A rational local energy for a sech-type well on the line

(a) A particle on the line has H = −d²/dx² + V with V = −2 sech²x + sech⁴x − 4 sech⁶x (ħ²/2m = 1). E₀ is its lowest energy. Bound E₀ by Barta's inequality, with a polynomial factor in the positive function, and by a trial state.
(b) As in (a), with V = −4 sech²x + sech⁴x − 4 sech⁶x.

Bounds are rounded outwards (lower ones down, upper ones up). Gaps and percentages come from the rounded numbers as printed.

(a) The ground state has no node, so work among even states. Put y = sech²x ∈ (0, 1], so that y′ = −2y tanh x, tanh²x = 1 − y and V = −2y + y² − 4y³.

If ψ > 0 and U = Hψ/ψ, the energy of any gψ is ∫ψ²(g′² + Ug²), so E₀ ≥ inf U.

Take ψ = φ = (sech x)^(5/3). Then
  ψ′/φ = −(5/3) tanh x
  ψ″/φ = 25/9 − 40y/9
  U = −25/9 + 22y/9 + y² − 4y³
  U + 10/3 = 5/9 + 22y/9 + y² − 4y³ = (1 − y)(5/9 + 3y + 4y²) ≥ 0
so E₀ ≥ −10/3 > −3.3334.

Take ψ = (1 + 5y/3)φ with φ = sech x. Then
  ψ′/φ = (−1 − 5y) tanh x
  ψ″/φ = 1 + 13y − 20y²
  U = (−1 − 15y + 53y²/3 − 7y³/3 − 20y⁴/3)/(1 + 5y/3)
  (3 + 5y)(U + 11/4) = 21/4 − 125y/4 + 53y² − 7y³ − 20y⁴ = (1 − y)[(y − 1/3)²(115/3 + 20y) + 2(y − 2/3)² + 11/108] ≥ 0
so E₀ ≥ −11/4 = −2.75.

Take ψ = (1 + 49y/400 + 43y²/200)φ with φ = (sech x)^(8/5). Then
  ψ′/φ = (−8/5 − 441y/1000 − 301y²/250) tanh x
  ψ″/φ = 64/25 − 6431y/2500 + 23569y²/5000 − 9933y³/1250
  U = (−64/25 + 1431y/2500 − 9897y²/2500 + 36389y³/10000 − 11y⁴/40 − 43y⁵/50)/(1 + 49y/400 + 43y²/200)
  (400 + 49y + 86y²)(U + 103/40) = 6 + 71027y/200 − 136207y²/100 + 36389y³/25 − 110y⁴ − 344y⁵ = (1 − y)[y(y − 13/20)²(4506/5 + 344y) + (1233/50)(y − 2/5)² + (7147/5000 − 519y/1000)] + 5/8 ≥ 0
so E₀ ≥ −103/40 = −2.575.

Upper bound. The mean energy of any trial state is at least E₀. The state ψ = (sech x)^a has ⟨yⁿ⁺¹⟩/⟨yⁿ⟩ = 2(a + n)/(2a + 2n + 1), and kinetic energy a²/(2a + 1). So ⟨H⟩ = a²/(2a + 1) − 4a/(2a + 1) + 4a(a + 1)/((2a + 1)(2a + 3)) − 32a(a + 1)(a + 2)/((2a + 1)(2a + 3)(2a + 5)), which has a minimum near a = 2.02, and a = 2 gives E₀ ≤ 4/5 − 8/5 + 24/35 − 256/105 = −268/105 < −2.5523.

A more flexible state does better. Take ψ = (1 + 2y/3)φ with φ = (sech x)^(3/2), so that ψ′/φ = (−3/2 − 7y/3) tanh x. Averaging over the normalized φ², ⟨yⁿ⁺¹⟩/⟨yⁿ⟩ = (2n + 3)/(2(n + 2)), so ⟨y⟩ = 3/4, ⟨y²⟩ = 5/8, ⟨y³⟩ = 35/64, ⟨y⁴⟩ = 63/128 and ⟨y⁵⟩ = 231/512. Then
  norm = ⟨1 + 4y/3 + 4y²/9⟩ = 1 + 1 + 5/18 = 41/18
  kinetic = ⟨9/4 + 19y/4 − 14y²/9 − 49y³/9⟩ = 9/4 + 57/16 − 35/36 − 1715/576 = 1073/576
  potential = ⟨−2y − 5y²/3 − 32y³/9 − 44y⁴/9 − 16y⁵/9⟩ = −3/2 − 25/24 − 35/18 − 77/32 − 77/96 = −277/36
and E₀ ≤ (1073/576 − 277/36)/(41/18) = −3359/1312 < −2.5602.

So −2.5750 ≤ E₀ ≤ −2.5602, a gap of 0.61% of the zero-point energy (2.44). Numerically (uncertified) E₀ ≈ −2.56096. On the same scale the lower bounds −3.3334, −2.7500 and −2.5750 miss it by 32%, 7.7% and 0.58%, and the upper bounds −2.5523 and −2.5602 by 0.35% and 0.031%.

(b) Put y = sech²x ∈ (0, 1], so that y′ = −2y tanh x, tanh²x = 1 − y and V = −4y + y² − 4y³.

Take ψ = φ = (sech x)^(11/5). Then
  ψ′/φ = −(11/5) tanh x
  ψ″/φ = 121/25 − 176y/25
  U = −121/25 + 76y/25 + y² − 4y³
  U + 121/25 = 76y/25 + y² − 4y³ = y(1 − y)(3 + 4y) + y/25 ≥ 0
so E₀ ≥ −121/25 = −4.84.

Take ψ = (1 + y)φ with φ = (sech x)^(5/3). Then
  ψ′/φ = (−5/3 − 11y/3) tanh x
  ψ″/φ = 25/9 + 9y − 154y²/9
  U = (−25/9 − 13y + 127y²/9 − 3y³ − 4y⁴)/(1 + y)
  (1 + y)(U + 13/3) = 14/9 − 26y/3 + 127y²/9 − 3y³ − 4y⁴ = (1 − y)[(y − 1/3)²(62/9 + 4y) + (25/9)(y − 8/15)²] ≥ 0
so E₀ ≥ −13/3 > −4.3334.

Upper bound. The state ψ = (sech x)^a has ⟨yⁿ⁺¹⟩/⟨yⁿ⟩ = 2(a + n)/(2a + 2n + 1), and kinetic energy a²/(2a + 1). So ⟨H⟩ = a²/(2a + 1) − 8a/(2a + 1) + 4a(a + 1)/((2a + 1)(2a + 3)) − 32a(a + 1)(a + 2)/((2a + 1)(2a + 3)(2a + 5)), which has a minimum near a = 2.46, and a = 5/2 gives E₀ ≤ 25/24 − 10/3 + 35/48 − 21/8 = −67/16 = −4.1875.

A more flexible state does better. Take ψ = (1 + 3y/2)φ with φ = (sech x)^(3/2), so that ψ′/φ = (−3/2 − 21y/4) tanh x. Averaging over the normalized φ², ⟨yⁿ⁺¹⟩/⟨yⁿ⟩ = (2n + 3)/(2(n + 2)), so ⟨y⟩ = 3/4, ⟨y²⟩ = 5/8, ⟨y³⟩ = 35/64, ⟨y⁴⟩ = 63/128 and ⟨y⁵⟩ = 231/512. Then
  norm = ⟨1 + 3y + 9y²/4⟩ = 1 + 9/4 + 45/32 = 149/32
  kinetic = ⟨9/4 + 27y/2 + 189y²/16 − 441y³/16⟩ = 9/4 + 81/8 + 945/128 − 15435/1024 = 4797/1024
  potential = ⟨−4y − 11y² − 10y³ − 39y⁴/4 − 9y⁵⟩ = −3 − 55/8 − 175/32 − 2457/512 − 2079/512 = −1549/64
and E₀ ≤ (4797/1024 − 1549/64)/(149/32) = −19987/4768 < −4.1919.

So −4.3334 ≤ E₀ ≤ −4.1919, a gap of 5.0% of the zero-point energy (2.81). Numerically (uncertified) E₀ ≈ −4.19325. On the same scale the lower bounds −4.8400 and −4.3334 miss it by 23% and 5.0%, and the upper bounds −4.1875 and −4.1919 by 0.20% and 0.048%.